A four-state model of the dipole moment μ_z of chlorine monofluoride, bounded by hand

Chlorine monofluoride, ClF, has a bond of 1.64 Å, with z pointing from Cl to F. Take the Coulomb Hamiltonian Ĥ of 6 electrons (20 more are frozen) in 8 orbitals: 7σ² 3π⁴ of Hartree–Fock (RHF) in cc-pVTZ, and the span of their 5 most occupied MP2 natural virtuals. A is the dipole moment μ_z, Σqz over all charges q, about the centre of nuclear charge (in D).

Keep only the RHF determinant Φ and the normalized parts 7σ² → 8σ² of ĤΦ, 7σ → 8σ of AΦ and 7σ 3π → 8σ 4π of ĤΦ. In that order, rounding defines a finite model. With rows separated by semicolons, the energy above Φ's, in 0.01 Eh, is
H = [0, 17, 0, 19; 17, 110, 10, 16; 0, 10, 69, 7; 19, 16, 7, 168],
and A = −1.251 + 0.1B, with
B = [0, 0, 47, 0; 0, 45, 47, 0; 47, 47, 23, 41; 0, 0, 41, 16].
Enclose ⟨B⟩ in the lowest eigenvector ψ of H, whose eigenvalue is E₀. Bounds are rounded outwards.

The bounds on s² and 2sΔ, and the second proof's energy U, are rounded up before they are used. Widths and the percentage come from the printed numbers.

Without its first row and column, H has Gershgorin discs that start at 110 − 10 − 16 = 84, 69 − 10 − 7 = 52 and 168 − 16 − 7 = 145. By interlacing, its second eigenvalue is at least β = 52. The discs of B give −112 ≤ B ≤ 158. A trial vector with mean energy U and variance σ² is within an angle of ψ whose sine s obeys s² ≤ σ²/(σ² + (β − U)²). If B has mean b and variance Δ² in it, splitting ψ along and across it gives b − 2sΔ − s²(b + 112) ≤ ⟨B⟩ ≤ b + 2sΔ + s²(158 − b).

Φ itself has U = b = 0, σ² = 17² + 19² = 650 and Δ² = 47² = 2209. So s² ≤ 650/(650 + 52²) ≈ 0.194, 2sΔ ≤ 41.5, and ⟨B⟩ lies in [−64, 73].

First-order perturbation theory gives (1, −17/110, 0/69, −19/168), and 20 times that rounds to v = (20, −3, 0, −2). Then v·v = 413, Hv = (−89, −22, −44, −4) and Bv = (0, −135, 717, −32), so U = −1706/413 ≈ −4.13075, σ² = 10357/413 − U² ≈ 8.0144, b = 469/413 ≈ 1.136 and Δ² = 533338/413 − b² ≈ 1290. So s² ≤ 8.0144/(8.0144 + 56.131²) ≈ 0.00254, 2sΔ ≤ 3.63, and ⟨B⟩ lies in [−2.8, 5.2].

Correcting each entry but the first by its residual over H_ii − U gives (20, −3 + 34.4/114.1, 44/73.1, −2 + 12.3/172.1), and 5 times that rounds to v = (100, −13, 3, −10). Then v·v = 10278, Hv = (−411, 140, 7, 33) and Bv = (141, −444, 3748, −37), so U = −43229/10278 ≈ −4.205974, σ² = 189659/10278 − U² ≈ 0.76269, b = 31486/10278 ≈ 3.063 and Δ² = 14265890/10278 − b² ≈ 1379. So s² ≤ 0.76269/(0.76269 + 56.206²) ≈ 0.000242, 2sΔ ≤ 1.16, and ⟨B⟩ lies in [1.8, 4.3].

A second proof needs no gap. If H + λB − L is positive, its mean in ψ gives λ⟨B⟩ ≥ L − E₀ ≥ L − U, with U = −4.2059 from the last v. Each L is just under the lowest eigenvalue of H + λB, found numerically, at the best of 12 round λ of each sign. For λ = 0.02 and L = −4.1604 that matrix is [4.1604, 17, 0.94, 19; 17, 115.0604, 10.94, 16; 0.94, 10.94, 73.6204, 7.82; 19, 16, 7.82, 172.4804]. Eliminating from the last row up, exactly but shown rounded, leaves [2.06741, 15.23748, 0.07857; 15.23748, 113.57617, 10.21458; 0.07857, 10.21458, 73.26585], then [2.06732, 15.22653; 15.22653, 112.15208], and finally 2.06732 − 15.22653²/112.15208 ≈ 7×10⁻⁵. All pivots are positive, so ⟨B⟩ ≥ (−4.1604 + 4.2059)/0.02 = 2.275.

For λ = −0.02 and L = −4.2803 that matrix is [4.2803, 17, −0.94, 19; 17, 113.3803, 9.06, 16; −0.94, 9.06, 72.8203, 6.18; 19, 16, 6.18, 171.9603]. Eliminating from the last row up, exactly but shown rounded, leaves [2.18098, 15.23215, −1.62283; 15.23215, 111.89158, 8.48498; −1.62283, 8.48498, 72.5982], then [2.1447, 15.42182; 15.42182, 110.89989], and finally 2.1447 − 15.42182²/110.89989 ≈ 0.0001. All pivots are positive, so ⟨B⟩ ≤ (−4.2803 + 4.2059)/(−0.02) = 3.72.

The second proof's interval is 1.7 times narrower than the first proof's best. Together they put ⟨B⟩ in [2.275, 3.72], and this model's ⟨A⟩ in [−1.0235, −0.879] D. Diagonalization (uncertified) gives E₀ = −4.2126, a second eigenvalue of 66.8 against β = 52, and ⟨B⟩ = 2.996, of whose size the width is 48%. With all ¹A₁ states of these orbitals, ⟨A⟩ would be −0.96; the bounds cover neither the truncation nor the rounding.